Local-energy lower bounds in the Pᵉ sector of charges −1, −1, +1 with masses 2, 1, 12

Particles 1, 2 and 3 have charges −1, −1, +1 and masses 2, 1, 12, and move in continuous space. With ħ = 1,
H = p₁²/4 + p₂²/2 + p₃²/24 − 1/r₁ − 1/r₂ + 1/r₁₂,
where r₁ and r₂ are measured from particle 3 and p₃ = −p₁ − p₂.
The Pᵉ sector has L = 1 and even parity. It has no s orbitals, so its continuum starts at E∞ = −3/14, the 2p energy of the pair (1, 3), whose reduced mass is 12/7. Bound the bottom E₁ of its spectrum from below without knowing any higher level, with gaps relative to |E∞|.

Bounds are rounded outwards (lower ones down, upper ones up). Gaps come from the printed numbers, as does the final percentage, which is rounded up.

Barta's inequality. Every function of the sector with L_z = 1 is A times a function of r₁, r₂, r₁₂, with wⱼ = xⱼ + iyⱼ and A = w₁z₂ − z₁w₂. Take φ = N exp(−S) with N = A, which needn't be normalizable. Writing ψ = φf gives ⟨H⟩ = ∫ |φ|² Σᵢ|∇ᵢf|²/(2mᵢ) + ⟨Hφ/φ⟩, so E₁ is at least the infimum of the local energy Hφ/φ = V + Σᵢ(ΔᵢS − |∇ᵢS|² + 2∇ᵢS·∇ᵢN/N)/(2mᵢ), as the kinetic energy annihilates N. The poles of the potential V cancel if S's slope in each distance is exactly that pair's reduced mass times its attraction, divided by 1 plus the order of N's zero where that pair meets, here (12/7) × 1/2, (12/13) × 1/2 and −(2/3) × 1/2. That gives S₀ = (6/7)r₁ + (6/13)r₂ − (1/3)r₁₂ and, with θᵢ the angle at particle i,
Hφ/φ = −451/1092 + (1/7) cos θ₁ + (2/13) cos θ₂ − (3/91) cos θ₃.
This is least on a straight line, since a stationary triangle would need all three cosines' coefficients to share a strict sign. With particle 1, 2 or 3 in the middle it is −475/1092, −499/1092 or −1/12, so E₁ ≥ −499/1092. Dropping the repulsion and p₃² gives −0.375, which is better. From above, 126 Hylleraas terms reach only −0.21426186, so the bound is E₁ ≤ E∞ ≤ −0.21428571.

Cubic corrections. Take S = S₀ + P/(ℓ² + r₁² + r₂²) with ℓ = 7, where the cubic P leaves those slopes unchanged wherever two particles meet. Hφ/φ is concave in P, so the best P solves a convex problem. Its terms were dropped one at a time, always the one least missed on a sample of triangles. The table admits them in the reverse order, and gives the best bound so far:
term added | E₁ ≥ | gap/|E∞|
r₁(r₂² − r₁₂²) | −499/1092 | 1.1
r₁₂² | −0.436 | 1.0
r₂(r₁² − r₁₂²) | −0.363 | 0.69
r₁³ | −0.347 | 0.62
r₂³ | −0.2896 | 0.35
r₁₂³ | −0.2839 | 0.32
[r₁r₂(r₁ + r₂ − r₁₂) + r₁₂(r₁² + r₂²)/2] | −0.2492 | 0.16
r₂² | −0.2442 | 0.14
r₁² | −0.2359 | 0.10
r₁₂(r₁² − r₂²) | −0.2349 | 0.096
With all the terms, ℓ = 1 gives −0.2491, ℓ = 3 gives −0.2376, ℓ = 20 gives −0.2748 and ℓ = 40 gives −0.342.

Certificates. Clearing denominators turns Hφ/φ − E into a polynomial of degree 11, and its Bernstein coefficients are checked to be nonnegative on boxes of size and shape that cover all triangles, however large. With P's coefficients rounded, which can cost a little,
P = 1.5r₁₂² − 0.15r₁(r₂² − r₁₂²) − 0.17r₂(r₁² − r₁₂²) proves E₁ ≥ −0.364;
P = 1.43r₁₂² − 0.256r₁³ − 0.22r₂³ − 0.0753r₁(r₂² − r₁₂²) − 0.0977r₂(r₁² − r₁₂²) proves E₁ ≥ −0.29;
P = 3.71r₁² + 3.02r₂² + 0.594r₁₂² − 0.563r₁³ − 0.442r₂³ − 0.182r₁₂³ − 0.284r₁(r₂² − r₁₂²) − 0.347r₂(r₁² − r₁₂²) + 0.292[r₁r₂(r₁ + r₂ − r₁₂) + r₁₂(r₁² + r₂²)/2] proves E₁ ≥ −0.2366. On a few triangles, the local energy of S₀ compares as follows with that for the last P, whose three parts use the unrounded slopes:
r₁, r₂, r₁₂ | Hφ/φ for S₀ | S's three slopes | V | terms linear in S | quadratic term | Hφ/φ
2, 4, 4 | −0.251 | 0.944, 0.514, −0.156 | −0.500 | 0.694 | −0.343 | −0.149
2, 4, 6 | −0.083 | 0.989, 0.591, −0.166 | −0.583 | 0.803 | −0.266 | −0.046
4, 2, 2 | −0.457 | 0.850, 0.519, −0.216 | −0.250 | 0.484 | −0.449 | −0.215
4, 6, 8 | −0.172 | 0.846, 0.388, −0.0697 | −0.292 | 0.311 | −0.243 | −0.224
4, 20, 20 | −0.251 | 0.878, −0.00228, 0.0232 | −0.25000 | 0.25146 | −0.22595 | −0.22449
6, 8, 10 | −0.204 | 0.707, 0.266, −0.0148 | −0.192 | 0.159 | −0.178 | −0.211
8, 10, 2 | −0.435 | 0.659, 0.210, −0.222 | 0.275 | −0.186 | −0.226 | −0.137
10, 4, 8 | −0.350 | 0.405, 0.481, −0.0457 | −0.225 | 0.270 | −0.183 | −0.138

What holds the cubic bound down at ℓ = 7. The dual optimum (uncertified) is a distribution over the triangles where Hφ/φ is least. Each row merges nearby triangles and shows the heaviest:
weight | r₁, r₂, r₁₂
62% | 4.3, 12.1, 14.3
14% | ≈ 0, 8.05, 8.05 (flat)
11% | infinitely large, as 1.00 : 1.00 : ≈ 0 (flat)
6% | infinitely large, as 1.00 : ≈ 0 : 1.00 (flat)
5% | 2.52, 2.52, ≈ 0 (flat)
2% | infinitely large, as ≈ 0 : 1.00 : 1.00 (flat)
< 1% | all others

Higher degrees. Take S = S₀ + P/(ℓ² + r₁² + r₂²)ⁿ, with P of degree 2n + 1 and ℓ from a coarse scan:
n | coefficients | ℓ | E₁ ≥ | gap/|E∞| | seconds
1 | 10 | 7 | −0.2349 | 0.096 | 0.9
2 | 40 | 3 | −0.21428787 | 1.0e-5 | 20
At n = 2 the search stopped at its tolerance, 1e-5 of the energy.
So −0.21428787 ≤ E₁ ≤ −0.21428571. That doesn't decide whether particle 2 binds, but any binding is under 0.0011% of |E∞|.